Band bottom of a rhombohedral array of antidots with space group R3c

A particle in the infinite continuum has H = −∇²/(4π²) + V. The cell is spanned by two unit vectors 120° apart and a perpendicular one of length 2, with extra translations (2/3, 1/3, 1/3) and (1/3, 2/3, 2/3). With centres in fractional coordinates, V = 12 in balls of radius 0.19 centred at (2/15, 11/30, 1/3), (2/15, 23/30, 5/6), (7/30, 11/30, 5/6), (7/30, 13/15, 1/3), (0.3, 0.1, 2/3) and (0.3, 0.2, 1/6); and V = 0 elsewhere. Bound its least energy E₀.

Bounds are rounded outwards (lower ones down, upper ones up), and each term in a sum's upper bound is rounded up. Percentage widths come from the printed numbers.

The balls fill f = 18×(4π/3)×0.19³/(2×√3/2) ≈ 0.29858 of the cell. So ⟨V⟩ ≈ 3.58296, its variance is σ² ≈ 30.16, and 0 ≤ E₀ ≤ 3.59. Wave vectors are listed in the reciprocal basis, so exp(2πi G·r) is periodic for integers G = (h, j, l) with j + l − h divisible by 3, and |G|² = (4/3)[h² + hj + j² + 0.1875l²]. The ground state is periodic, and every wave but the constant has kinetic energy t = |G|² ≥ 19/12. Temple's bound fails, since 19/12 doesn't exceed ⟨V⟩. Capping all those t at 19/12 lowers H to 19/12 + V minus 19/12 times the projector on the constant. So E is a lower bound if 19/12 + V − E is positive, with harmonic mean at least 19/12. At E = 0.43 that mean is 1/(0.29858/(19/12 + 11.57) + 0.70142/(19/12 − 0.43)) ≈ 1.585.

The Fourier coefficients are V(G) = V f F S, where F = 3(sin x − x cos x)/x³ at x = 2π|G| × radius, and S is the mean of exp(−2πi G·r) over the centres. Let w sum |V(G)|² over a set of equivalent G, so that by Parseval the w total σ². Among the first shells, it vanishes for (1, 0, 1), (0, 0, 3) and (0, 2, 1). Off the constant, H ≥ t, so by the Schur complement any E below 19/12 with Σ w/(t − E) ≤ ⟨V⟩ − E is a lower bound. Try E = −1.1, with F and w calculated from unrounded values:

G | count | t | x | F | S | w | w/(t + 1.1) ≤
(0, 1, 2) | 6 | 7/3 | 1.82 | 0.705 | −0.305 − 0.136i | 4.249 | 1.238
(1, 1, 0) | 6 | 4 | 2.39 | 0.535 | −0.333 | 2.445 | 0.480
(1, 0, 4) | 6 | 16/3 | 2.76 | 0.420 | −0.305 + 0.136i | 1.51 | 0.235
(1, 1, 3) | 12 | 6.25 | 2.98 | 0.350 | −0.392i | 2.903 | 0.395
(2, 0, 2) | 6 | 19/3 | 3.00 | 0.344 | 0.832 + 0.023i | 6.330 | 0.852

The remaining 12.723, or 42% of σ², has t ≥ 91/12 and adds at most 1.466. The total, 4.666, is under ⟨V⟩ − E ≥ 4.682, so E₀ ≥ −1.1, which is worse than 0.43, and even than min V.

Now keep all waves below t = Λ, and write [g] for a function's matrix in them. Schur's bound subtracts ([V²] − [V]²)/(Λ − E) from [V]. Capping the kinetic energy at Λ replaces [V] by [1/(Λ + V − E)]⁻¹ − Λ + E, since a positive g is at least [1/g]⁻¹. Either way, E is a lower bound if t plus that matrix has no eigenvalue below E.

waves | Λ | Ritz (upper) | Schur | capped | width/(⟨V⟩ − E₀) | time
1 | 19/12 | 3.59 | −3.00 | 0.43 | 140% | 5 ms
15 | 4 | 1.95 | −1.34 | 0.87 | 48% | 6 ms
51 | 91/12 | 1.43 | 0.66 | 1.10 | 15% | 14 ms
155 | 16 | 1.39 | 1.10 | 1.22 | 7.5% | 94 ms
391 | 30.25 | 1.336 | 1.264 | 1.279 | 2.5% | 0.7 s
999 | 667/12 | 1.326 | 1.297 | 1.300 | 1.2% | 14 s

So 1.300 ≤ E₀ ≤ 1.326. The table's percentages take ⟨V⟩ − E₀ as 2.25696. From 155 waves on, the width falls about as Λ^−1.5. The Ritz state has kinetic energy 0.88, and 3.7% of its weight in the balls, which fill 30%.

Second-order perturbation theory has Σw/t ≈ 1.821 + 0.611 + 0.283 + 0.464 + 0.999, plus at most 1.678. Its energy, in [−2.28, −0.59], is provably too low.

At other strengths:

V scaled by | ⟨V⟩ | capped, one wave | E₀ from 391 waves
−1 | −3.58 | −10.94 | [−8.04, −7.87]
0.25 | 0.90 | 0.33 | [0.643, 0.653]
1 | 3.58 | 0.43 | [1.279, 1.336]
4 | 14.33 | 0.46 | [1.66, 1.87]